Grand potential of free fermions on the triangular lattice with two types of bond at T = 1

The infinite triangular lattice has sites A, B and C in each cell (r₁,r₂). With a bare letter meaning cell 0, the bonds of type 1 are the translates of A–B, A–B(−1,0), A–B(0,−1), A–C, A–C(0,−1) and A–C(1,−1); those of type 2 are the translates of B–C, B–C(1,0) and B–C(1,−1). Spinless fermions hop with the one-particle matrix h, whose elements are −1 on type 1 and −2 on type 2, with site energies −1 on A and 1 on B, C measured from the chemical potential. With Boltzmann's constant 1, bound W = 1/6 − T ln 2 − Ω, where Ω is the grand potential per site.

Bounds are rounded outwards (lower ones down, upper ones up), and the gaps between them come from the printed numbers. The factor by which the site weights grow is rounded up to a multiple of 1/2.

Over h's eigenvalues ε, Ω = ⟨ε⟩/2 − T⟨ln 2cosh(ε/2T)⟩. So W is the mean of g(x) = ln cosh((1/2)√x) over the spectrum of x = h². As a sum of T ln(1 + x/ν²) over Matsubara frequencies ν, g has derivatives of alternating sign. The absolute entries of h map the site weights (3, 4, 4) to (27, 37, 37), at most 19/2 times as much, so x ≤ 361/4.

Summing the squares in a row of hᵏ gives the diagonal of h²ᵏ.
At A, h²: 7×1² = 7; h⁴: 7² + 6×4² + 12×2² = 193; h⁶: 31² + 6×27² + 6×14² + 6×10² + 12×6² + 6×2² = 7567; h⁸: 193² + 6×160² + 6×100² + 6×98² + 12×42² + 6×24² + 12×14² + 6×12² + 6×2² = 336337.
At B and C, h²: 3×2² + 4×1² = 16; h⁴: 16² + 6×5² + 3×4² + 6×2² + 3×1² = 481; h⁶: 3×64² + 3×27² + 3×23² + 16² + 6×12² + 3×10² + 6×6² + 6×2² + 6×1² = 17728; h⁸: 481² + 6×242² + 3×160² + 3×98² + 6×56² + 6×42² + 3×36² + 6×30² + 3×16² + 6×14² + 6×10² + 6×6² + 3×4² + 3×2² = 729865.

For k = 0, 1, …, the moments mₖ = ⟨xᵏ⟩ begin 1, 13, 385, 14341, 598689, 26769053, 1253673985, 60737262389. The means of (361/4 − x)xᵏ begin 309/4, 3153/4, 81621/4, 2782345/4, 109050517/4, 4648932193/4.

A Gauss, Radau or Lobatto rule replaces the spectrum by a few weighted nodes with the same moments up to order K, fixing none, one or both ends of x's range as nodes. The others are the roots of a polynomial that is orthogonal under the weight which vanishes at those ends. The rule integrates a Hermite interpolant of g, whose remainder has one sign, so rules with a node at 0 give lower bounds and the others upper bounds.
K = 1: Lobatto gives (309/361) g(0) + (52/361) g(361/4), so W ≥ 0.584.
   Gauss gives g(13), so W ≤ 1.137.
K = 2: Radau gives (216/385) g(0) + (169/385) g(385/13), so W ≥ 0.892.
   Radau gives 0.9651 g(1051/103) + 0.03493 g(361/4) ≈ 0.911 + 0.142, so W ≤ 1.053.
K = 3: Lobatto gives 0.5186 g(0) + 0.47309 g(25.887) + 0.008345 g(361/4) ≈ 0 + 0.8785 + 0.0339, so W ≥ 0.912.
   Gauss, from the roots of 9x² − 389x + 1592, gives 0.7528 g(4.577) + 0.24723 g(38.645) ≈ 0.367 + 0.598, so W ≤ 0.965.
K = 4: Radau, from the roots of 4776x² − 282709x + 3103873, gives 0.4083 g(0) + 0.4459 g(14.56) + 0.1458 g(44.63) ≈ 0 + 0.551 + 0.386, so W ≥ 0.937.
   Radau, from the roots of 636645x² − 25099733x + 87947756, gives 0.7160 g(3.887) + 0.28179 g(35.538) + 0.002247 g(361/4) ≈ 0.3029 + 0.6453 + 0.0091, so W ≤ 0.958.
K = 5: Lobatto, from the roots of x² − 55.30675x + 549.2695, gives 0.3881 g(0) + 0.440383 g(12.9755) + 0.170912 g(42.3312) + 0.0005638 g(361/4) ≈ 0 + 0.49976 + 0.43779 + 0.00229, so W ≥ 0.9398.
   Gauss, from the roots of 158427x³ − 11573373x² + 197854301x − 388358915, gives 0.59245 g(2.2498) + 0.311663 g(22.6083) + 0.095883 g(48.194) ≈ 0.15300 + 0.52759 + 0.26645, so W ≤ 0.9471.

Gaps are relative to the last row's midpoint, W ≈ 0.944, and some odd K are skipped.
K | W ≥ | W ≤ | gap/W
6 | 0.9430 | 0.9460 | 0.32%
7 | 0.9434 | 0.9446 | 0.13%
8 | 0.94398 | 0.94445 | 0.050%
10 | 0.944144 | 0.944221 | 0.0082%
12 | 0.944168 | 0.944183 | 0.0016%
14 | 0.9441726 | 0.9441752 | 0.00028%
16 | 0.94417340 | 0.94417385 | 4.8×10⁻⁵%
These rules and 20 exact moments took 0.2 s. The high-temperature series begins 13/8 − 385/192 + 14341/2880 − 161551/10240 ≈ −11.18, with growing terms. At K = 8, knowing only x ≤ 361/2 gives W ≤ 0.94452, and having no ceiling W ≤ 0.94459, which multiply the gap by 1.1 and 1.3.

Now reverse the hopping's sign on the A–B(0,−1) bonds.
At A, h²: 7×1² = 7; h⁴: 7² + 4×4² + 8×2² = 145; h⁶: 2×29² + 23² + 2×17² + 2×15² + 10² + 2×8² + 7×6² + 14×4² + 6×2² = 3967.
At B, h²: 3×2² + 4×1² = 16; h⁴: 16² + 2×5² + 5×4² + 4×3² + 4×2² + 3×1² = 441; h⁶: 2×62² + 56² + 32² + 2×19² + 3×17² + 15² + 2×12² + 2×9² + 4×8² + 4×7² + 3×6² + 6×4² + 6×2² = 14792.
At C, h²: 3×2² + 4×1² = 16; h⁴: 16² + 6×5² + 3×4² + 4×2² + 3×1² = 473; h⁶: 2×62² + 56² + 32² + 2×29² + 23² + 2×19² + 17² + 2×12² + 10² + 6×9² + 6×8² + 2×6² + 4×4² + 6×2² = 16488.
The moments become 1, 13, 353, 11749, 438625, 17594333, …, first differing at m₂. With the same K for both models, it takes K = 5 to prove that this lowers Ω, by W ≥ 0.9570 against the old bound, W ≤ 0.9471.